Ising complete graph of six spins with a mode that reaches three spins

With Pauli matrices X, Y, Z, and no cut-off on the quanta, whose energy is the unit,
H = h + a†a + gV(a + a†), g = 0.5,
h = X₁ + X₂ + X₃ + X₄ + X₅ + X₆ + Z₁Z₂ + Z₁Z₃ + Z₁Z₄ + Z₁Z₅ + Z₁Z₆ + Z₂Z₃ + Z₂Z₄ + Z₂Z₅ + Z₂Z₆ + Z₃Z₄ + Z₃Z₅ + Z₃Z₆ + Z₄Z₅ + Z₄Z₆ + Z₅Z₆,
V = Z₃ + Z₄ + Z₆.
Enclose the lowest energy E.

Bounds are rounded outwards (lower ones down, upper ones up). Gaps come from the printed numbers.

h has the lowest level −7.348. With |A|² = A†A, dropping |a + gV|² leaves h − 0.25V² ≥ −8.106, where
V² = 3 + 2(Z₃Z₄ + Z₃Z₆ + Z₄Z₆).
The bound ignores the commutators
C = [h, V] = −2i(Y₃ + Y₄ + Y₆),
D = [V, C] = −4(X₃ + X₄ + X₆),
C†C = 12 + 8(Y₃Y₄ + Y₃Y₆ + Y₄Y₆).

Eigenstates have ⟨[H, Va]⟩ = ⟨(C − V)a − gV²⟩ = 0. Adding cg times this and its adjoint turns the square into |a + g(1 − c)V − gcC|², and leaves h − g²[(1 + c²)V² − c(1 − c)D + c²C†C]. Its lowest level, a lower bound on E for any c, is at least −7.917 at c = 0.1, −7.877 at 0.15, −7.872 at 0.2, −7.904 at 0.25 and −7.973 at 0.3 (near the best of eleven values tried, 20 ms in all). For c = 0.2 the operator is
h − 0.26V² + 0.04D − 0.01C†C = −0.9 + X₁ + X₂ + X₅ + 0.84(X₃ + X₄ + X₆) + Z₁Z₂ + Z₁Z₃ + Z₁Z₄ + Z₁Z₅ + Z₁Z₆ + Z₂Z₃ + Z₂Z₄ + Z₂Z₅ + Z₂Z₆ + Z₃Z₅ + Z₄Z₅ + Z₅Z₆ − 0.08(Y₃Y₄ + Y₃Y₆ + Y₄Y₆) + 0.48(Z₃Z₄ + Z₃Z₆ + Z₄Z₆).

The adiabatic bound works with the coordinate q = (a + a†)/2 instead. The zero-point energy of an oscillator of frequency κ gives a†a ≥ (1 − κ²)q² − (1 − κ)/2, and what is left can be minimized at each q. The lowest level of h + qV is concave in q, so it lies above its chords, and its slope is at most 3 in size. At q = 0, ±0.25, …, ±1.75 it is at least −7.348, −7.421, −7.633, −7.973, −8.419, −8.947, −9.534, −10.161. With κ = 0.2 the worst piece is −6.307 − 2.112q + 0.96q² − 0.4, at q ≈ 1.100, so E ≥ −7.869. A finer and wider grid gives −7.861 at κ = 0.2, and a coherent state at q = 0.9375 gives E ≤ −7.419.

Ritz gives −7.537 with 1 quantum, −7.608 with 2, −7.660 with 4 and −7.670188 with 8. From below, E ≥ x if every 64×64 pivot Fₙ = h + n − x − (n + 1)g²VFₙ₊₁⁻¹V is positive, where a completed square shows Fₙ ≥ n/2 for large n. With that and Ritz at 22 quanta, E is in [−7.6702429, −7.6702428] (0.1 s). Relative to the shift from h's level (≈ 0.322) the gaps are 135% (square), 63% (commutator) and 59% (adiabatic).

uncertified means | h | V² | D | C†C
lowest level at c = 0 | −7.07 | 4.13 | 10.40 | 13.13
at c = 0.2 | −7.00 | 4.40 | 10.01 | 13.31
Ritz state, with ⟨a†a⟩ ≈ 0.47 | −6.86 | 4.05 | 9.53 | 16.01

As g varies, with the lower bounds on the left:
g | square | commutator (c) | adiabatic (κ) | E | coherent state
0.125 | −7.384 | −7.369 (0.15) | −7.368 (0.96) | [−7.360, −7.359] | −7.347
0.25 | −7.497 | −7.437 (0.2) | −7.432 (0.85) | [−7.399, −7.398] | −7.347
0.375 | −7.716 | −7.577 (0.2) | −7.550 (0.6) | [−7.480, −7.479] | −7.347
0.5 | −8.106 | −7.872 (0.2) | −7.861 (0.2) | [−7.671, −7.670] | −7.419
0.75 | −9.950 | −9.763 (0.1) | −10.099 (0.05) | [−9.635, −9.634] | −9.609
1 | −13.513 | −13.423 (0.05) | −13.860 (0.05) | [−13.370, −13.369] | −13.361